Contact forces on a line: energy bounds for AABBC with masses 1 : 4 : 1

Particles on a continuous line, at zero total momentum, have H = Σpᵢ²/2mᵢ − Σgᵢⱼ δ(xᵢ − xⱼ), with ħ = 1, masses m_A = 1, m_B = 4 and m_C = 1, and couplings g_AA = −1, g_AB = 3, g_AC = 1, g_BB = 0 and g_BC = 1. Like particles are bosons. Bound the bottom E of the spectrum of AABBC, and test its stability.

Bounds given as decimals are rounded outwards (lower ones down, upper ones up), and decimal values of ε down. Percentages come from the printed numbers.

Pairs. If the kinetic energy is shared out as Σaᵢⱼpᵢⱼ², with pᵢⱼ conjugate to xᵢ − xⱼ, each attractive pair contributes at least −g²/4a. With μ the reduced mass, the naive a = 1/(8μ) drops the pairs' overall motion, and Hall and Post's a = (mᵢ + mⱼ)/(2μΣm) does not. Their optimized version also mixes spectators' momenta into each pᵢⱼ (particles are numbered alphabetically). Percentages are gaps to the best upper bound, relative to its size.
The attractive pairs AB, AC and BC get a = (5/32, 1/4, 5/32) and E ≥ 4 × (−72/5) + 2 × (−1) + 2 × (−8/5) = −314/5 (199%), or a = (25/88, 2/11, 25/88) and E ≥ 4 × (−198/25) + 2 × (−11/8) + 2 × (−22/25) ≥ −36.19 (72%). With p₁₃ = (p₁ − p₃)/2 − (27/103)p₂ − (25/206)p₄ − (20/103)p₅, p₁₅ = (p₁ − p₅)/2 + (93/500)p₂ + (107/500)(p₃ + p₄) and p₃₅ = (p₃ − p₅)/2 + (7/20)(p₁ + p₂) + (11/35)p₄, the shares can be a = (0.4117, 0.2172, 0.1936), rounded down, and E ≥ −26.75 (27%).

Orderings. Cut space into the orderings of the particles, and split each contact's g into shares y and y′ for the two orderings that meet there. In one ordering, give the particles numbers u that step up by y from left to right. Completing the squares |∂ᵢΨ + 2mᵢuᵢΨ|², with Σmu shifted to 0, absorbs those shares and leaves the energy ε = −2[Σmu² − (Σmu)²/Σm], so E ≥ min ε. One choice is y = g/2. Another is Barta's, 2mᵢuᵢ = −∂ᵢ ln ψ for ψ = exp(−Σκᵢⱼ|xᵢ − xⱼ|) with κ = μg, and then ε is ψ's local energy. Mirror images are counted together.
Here κ = −1/2 (AA), 12/5 (AB), 1/2 (AC), 0 (BB) and 4/5 (BC).
ordering | ε for y = g/2 | 2mu from ψ | its ε
AABBC | −69/11 | −24/5, −29/5, 4, 4, 13/5 | −893/25
AABCB | −157/11 | −24/5, −29/5, 4, 1, 28/5 | −869/25
AACBB | −25/11 | −24/5, −29/5, −3/5, 28/5, 28/5 | −909/25
ABABC | −680/11 | −24/5, −4/5, −1, 4, 13/5 | −437/25
ABACB | −449/11 | −24/5, −4/5, −1, 1, 28/5 | −413/25
ABBAC | −179/11 | −24/5, −4/5, −4/5, 19/5, 13/5 | −557/25
ABBCA | −7 | −24/5, −4/5, −4/5, 8/5, 24/5 | −612/25
ABCAB | −427/11 | −24/5, −4/5, 0, 0, 28/5 | −388/25
ABCBA | −20 | −24/5, −4/5, 0, 4/5, 24/5 | −116/5
ACABB | −203/11 | −24/5, −8/5, −24/5, 28/5, 28/5 | −804/25
ACBAB | −581/11 | −24/5, −8/5, 4/5, 0, 28/5 | −84/5
BAABC | −339/11 | −28/5, 0, −1, 4, 13/5 | −49/5
BAACB | −185/11 | −28/5, 0, −1, 1, 28/5 | −221/25
BABAC | −779/11 | −28/5, 0, −4/5, 19/5, 13/5 | −73/5
BACAB | −65 | −28/5, 0, 0, 0, 28/5 | −196/25
BBAAC | −89/11 | −28/5, −28/5, 24/5, 19/5, 13/5 | −749/25
Halving is limited by BABAC, where u = (0, 3/2, 3, 9/2, 5) and E ≥ −2[167/2 − 23²/11] = −779/11 (237%). Barta's choice is limited by AACBB, and gives E ≥ −909/25 (73%).

Best shares. Maximizing min ε, with y + y′ ≥ g at each contact, is a convex problem, whose solution is rounded here. The last column compares its multipliers with the orderings' probabilities in the best one-term trial state, each rounded so that they add up to 1.
ordering | y | ε | probability
AABBC | −0.5, 2.67, 0, 0.719 | −21.63 | 0.115 / 0.088
AABCB | −0.5, 2.488, 0.231, 0.281 | −21.62 | 0.044 / 0.034
AACBB | −0.5, 2.058, 0.769, 0 | −21.62 | 0.034 / 0.026
ABABC | 1.802, 0.33, 0.942, 0.674 | −21.61 | 0.109 / 0.118
ABACB | 1.685, 0.512, 0.729, 0.326 | −21.63 | 0.039 / 0.046
ABBAC | 2.119, 0, 2.058, −0.55 | −21.62 | 0.148 / 0.142
ABBCA | 2.262, 0, 0.731, 1.55 | −21.61 | 0.092 / 0.086
ABCAB | 1.793, 0.283, 0.271, 1.007 | −21.62 | 0.042 / 0.050
ABCBA | 1.993, 0.269, 0.269, 1.993 | −21.63 | 0.040 / 0.039
ACABB | 1.147, −1.058, 2.463, 0 | −21.62 | 0.049 / 0.039
ACBAB | 1.344, 0.717, 0.537, 0.738 | −21.62 | 0.053 / 0.055
BAABC | 1.198, −0.5, 1.333, 0.605 | −21.62 | 0.055 / 0.076
BAACB | 1.315, −0.5, 1.045, 0.395 | −21.62 | 0.019 / 0.029
BABAC | 0.881, 0.416, 1.667, −0.344 | −21.62 | 0.079 / 0.092
BACAB | 1.207, −0.045, −0.045, 1.207 | −21.62 | 0.010 / 0.016
BBAAC | 0, 2.584, −0.5, −0.147 | −21.62 | 0.072 / 0.064
So E ≥ −21.63, and with six decimals in y, E ≥ −21.62 (2.8%, 0.1 s).

Upper bounds. The state exp(−Σ c × gap between neighbours) is continuous if each rate c depends only on the two groups that the gap separates, and an ordering then has weight Π1/c, as does its mirror image.
Barta's ψ has c = 24/5 (A|ABBC), 28/5 (B|AABC), 13/5 (C|AABB), 53/5 (AA|BBC), 28/5 (AB|ABC), 32/5 (AC|ABB), 56/5 (BB|AAC) and 33/5 (BC|AAB), and the weighted mean of its ε gives E ≤ −19.82. Rates (4.5, 7, 2.7, 9.4, 7, 6.4, 10, 7.7) give −20.75, and a sum of six such terms gives −21.03 (7.0 s).

Result. The same method bounds the fragments, whose energies are the break-up thresholds. For the whole cluster, −21.62 ≤ E ≤ −21.03. The thresholds obey E(AABB) ≥ −17.42, E(ABBC) ≥ −11.57, E(ABB) + E(AC) ≥ −9.25 and E(ABC) + E(AB) ≥ −8.47, and the rest are no lower than the last, so AABBC is stable by at least 3.6.